Six pairs in 10 evenly spaced levels, with a separable coupling

A grain has 10 twofold levels at ε₁, …, ε₁₀ = 0, 1, …, 9. With b_i† creating a pair in level i and n_i = b_i†b_i = 0 or 1, H = Σ 2ε_i n_i − Σ G_ij b_i†b_j, where G_ij = 1.2·ij/100. Bound the lowest energy E of 12 electrons that are all paired (210 states).

After allowing for any numerical error, bounds are rounded outwards (lower ones down, upper ones up). Gaps come from the printed numbers.

The best single filling of six levels gives E ≤ 30 − 1.092 = 28.908. Second-order perturbation theory lowers that by 0.504²/1.844 + 0.576²/3.664 + 0.648²/5.46 + 0.72²/7.232 + … (24 terms) ≈ 0.680, to 28.228, which the bounds below show to be over E. ⟨H⟩ is linear in the positive matrix P_ij = ⟨b_i†b_j⟩ of trace 6, and a single pair's energies are ≥ −0.02, 1.91, 3.78, 5.60, 7.43, …, so E ≥ 6·(−0.02) = −0.12. Yang's cap of 6·5/10 = 3 on P's eigenvalues gives E ≥ 3·(−0.02) + 3·1.91 ≥ 5.67.

Projected BCS gives E ≤ 27.564 and diagonalization gives E ≤ 27.541, a gain of 1.367 on the single filling, and gaps are shares of that. Minimizing ⟨H⟩ under more and more conditions that every state obeys (⪰ 0 marks a Gram matrix) gives lower bounds:
(1) P ⪰ 0, ⟨n_i⟩ ≤ 1 and Σ⟨n_i⟩ = 6 (55 moments, 20 ms): E ≥ 20.647, gap 504%. This optimum has |P(1,2)| = 1.00, above √((1 − ⟨n₁⟩)(1 − ⟨n₂⟩)) = √((1 − 1.00)(1 − 1.00)), which (2) forbids.
(2) Holes, ⟨b_i b_j†⟩ ⪰ 0 (55 moments, 30 ms): E ≥ 27.058, gap 35%.
(3) Positive density matrices for all 45 sets of two levels (100 moments, 0.1 s): E ≥ 27.058, no gain to these digits.
(4) ⟨n_i n_j⟩ ⪰ 0 and Σ_j ⟨n_i n_j⟩ = 6⟨n_i⟩ (100 moments, 0.1 s): E ≥ 27.488, gap 3.9%.
(5) The 20 matrices ⟨m b_i†b_j + (1 − m) b_j b_i†⟩ ⪰ 0, with m = n_k or 1 − n_k and i, j ≠ k (100 moments, 0.2 s): E ≥ 27.488, no gain to these digits.
(6) Both halves of (5) separately, with Σ_(k≠i,j) ⟨n_k b_i†b_j⟩ = 5 P_ij for i ≠ j (460 moments, 0.4 s): E ≥ 27.496, gap 3.3%.
At (5), dropping (2) gives 27.484, (3) gives 27.086 and (4) gives 27.281.

Some of the moments at some of these optima (uncertified), beside the trial states':
optimum | (1) | (2) | (4) | (6) | projected BCS | diagonalization
⟨n₁⟩ | 1.00 | 1.00 | 1.00 | 1.00 | 1.00 | 1.00
⟨n₃⟩ | 1.00 | 0.97 | 0.99 | 0.99 | 0.99 | 0.99
⟨n₄⟩ | 1.00 | 0.88 | 0.96 | 0.96 | 0.97 | 0.97
⟨n₅⟩ | 1.00 | 0.64 | 0.90 | 0.90 | 0.90 | 0.90
⟨n₆⟩ | 0.39 | 0.57 | 0.70 | 0.70 | 0.71 | 0.71
⟨n₇⟩ | 0.22 | 0.44 | 0.21 | 0.21 | 0.20 | 0.20
⟨n₈⟩ | 0.16 | 0.24 | 0.11 | 0.11 | 0.11 | 0.11
⟨n₉⟩ | 0.13 | 0.16 | 0.08 | 0.08 | 0.08 | 0.08
⟨n₁₀⟩ | 0.11 | 0.12 | 0.06 | 0.06 | 0.06 | 0.06
P(6,1) | 0.62 | 0.02 | 0.01 | 0.01 | 0.01 | 0.01
P(6,5) | 0.62 | 0.40 | 0.13 | 0.14 | 0.16 | 0.15
P(6,7) | 0.29 | 0.48 | 0.35 | 0.33 | 0.30 | 0.31
P(6,8) | 0.25 | 0.35 | 0.24 | 0.24 | 0.23 | 0.23
P(6,10) | 0.20 | 0.24 | 0.15 | 0.16 | 0.17 | 0.17
P's top eigenvalue | 6.00 | 2.19 | 1.45 | 1.45 | 1.42 | 1.42

In all, E is 27.496 to 27.541, with the lower bound from step (6), whose own certificate isn't printed. Other sectors are bounded by separate runs of step (6) and of the trial states. A single electron added to level 7 blocks it and brings ε = 6, for an energy of 34.170 to 34.184, while 6 pairs have 27.496 to 27.541 and 7 have 38.462 to 38.514. The first minus the mean of the other two, an odd–even difference, is 1.142 to 1.205, so an unpaired electron in this level costs energy.